Random springs in a harmonic dimerized chain: the zero-point energy

Atoms of mass 1 on the infinite dimerized chain (odd and even bonds alternate) have one displacement x each. A site has 1 odd bond and 1 even bond. A bond costs ½K(x_i − x_j)², with K = 2 (odd) and 1 (even), and each site has a tether x². Independently, with probability 1/5, each even bond has its stiffness multiplied by 3.
Bound the quantum ground-state energy per atom, e, with ħ = 1.

Bounds and ranges, including those in percent, are rounded outwards (lower ends down, upper ends up). Gaps and other percentages come from the printed bounds.

Let ξ = 1 or 3 be the factor on an even bond's stiffness, so that ξ_k = ⟨ξᵏ⟩ = 1.4, 2.6, 6.2, 17. With D the force-constant matrix in mass-weighted coordinates, e = ½ tr √D per atom. This is 1.087323 to 1.087324 if every ξ = 1, and 1.272167 to 1.272168 if every ξ = 3. It is jointly concave in the ξ's and, as a trace norm, jointly convex in their square roots. By Jensen's inequality, the uniform crystal with ξ = 1.4 gives e ≤ 1.12887, and that with ξ = 1.314 ≤ ⟨√ξ⟩² gives e ≥ 1.12018. Raising one ξ lowers D^(−1/2), and with it the slope of e in any other, so e is also concave in the probability. Two pure domains thus give e ≥ 4/5 × 1.087323 + 1/5 × 1.272167 ≥ 1.12429.

At most μ₀ = 1 mode per atom can have ω > 0. The moments μ_k = tr Dᵏ per atom are sums over closed walks on the springs. Staying on one has the weight K(1/m_i + 1/m_j), and stepping to another at the same atom ±K/m (a tether is a spring with one end fixed). Using one even bond j times brings a factor ξ_j:
μ₁ = 4 + ξ₁ = 5.4
μ₂ = 20 + 8ξ₁ + 2ξ₂ = 36.4
μ₃ = 112 + 60ξ₁ + 24ξ₂ + 4ξ₃ = 283.2
μ₄ = 656 + 448ξ₁ + 224ξ₂ + 8ξ₁² + 64ξ₃ + 8ξ₄ = 2414.08

Now 2e sums ω over the modes, and μ_k sums ω²ᵏ. By Hölder's inequality, e ≤ ½√(μ₀μ₁) ≤ 1.1619 and e ≥ ½√(μ₁³/μ₂) ≥ 1.0399. Polynomials that are nonnegative for ω ≥ 0 and have no odd power beyond ω, summed over the modes, do better:
(ω − 2)²(ω − 3)²(ω² + 10ω + 31) = ω⁶ − 32ω⁴ + 583ω² − 1500ω + 1116 ≥ 0, so 3000e ≤ 1116μ₀ + 583μ₁ − 32μ₂ + μ₃, or e ≤ 1.1276.
ω(ω − 2)²(ω − 3)²(31ω³ + 310ω² + 1111ω + 1500) = 31ω⁸ − 842ω⁶ + 8623ω⁴ − 50004ω² + 54000ω ≥ 0, so 108000e ≥ 50004μ₁ − 8623μ₂ + 842μ₃ − 31μ₄, or e ≥ 1.1089.

Such polynomials with n double roots need the moments up to μ_2n, and the best roots are Gauss nodes. The moments are exact, from an expansion in the fluctuations of ξ with the listed number of terms.
n | μ_2n/μ_(2n−1) | terms | e ≥ | e ≤ | gap/upper bound | seconds from n − 1 to n
2 | 8.52 | 11 | 1.1091 | 1.1269 | 1.6% | 0.001
3 | 9.52 | 23 | 1.12270 | 1.12458 | 0.17% | 0.001
4 | 10.1 | 40 | 1.12408 | 1.12440 | 0.028% | 0.001
5 | 10.5 | 68 | 1.124329 | 1.124380 | 0.0045% | 0.002
6 | 10.7 | 108 | 1.124370 | 1.124378 | 0.00071% | 0.002
In all, 1.124370 ≤ e ≤ 1.124378.

The random mixture lies 0.006% to 0.008% above two pure domains. At other probabilities, with n = 15:
probability | μ₁ | μ₂ | e ≥ | e ≤ | excess over domains
0.1 | 5.2 | 33.2 | 1.105855 | 1.105856 | 0.004% to 0.005%
0.25 | 5.5 | 38 | 1.133633 | 1.133634 | 0.008% to 0.009%
0.5 | 6 | 46 | 1.179878 | 1.179879 | 0.011% to 0.012%
0.75 | 6.5 | 54 | 1.226056 | 1.226057 | 0.008% to 0.009%
0.9 | 6.8 | 58.8 | 1.253730 | 1.253731 | 0.003% to 0.004%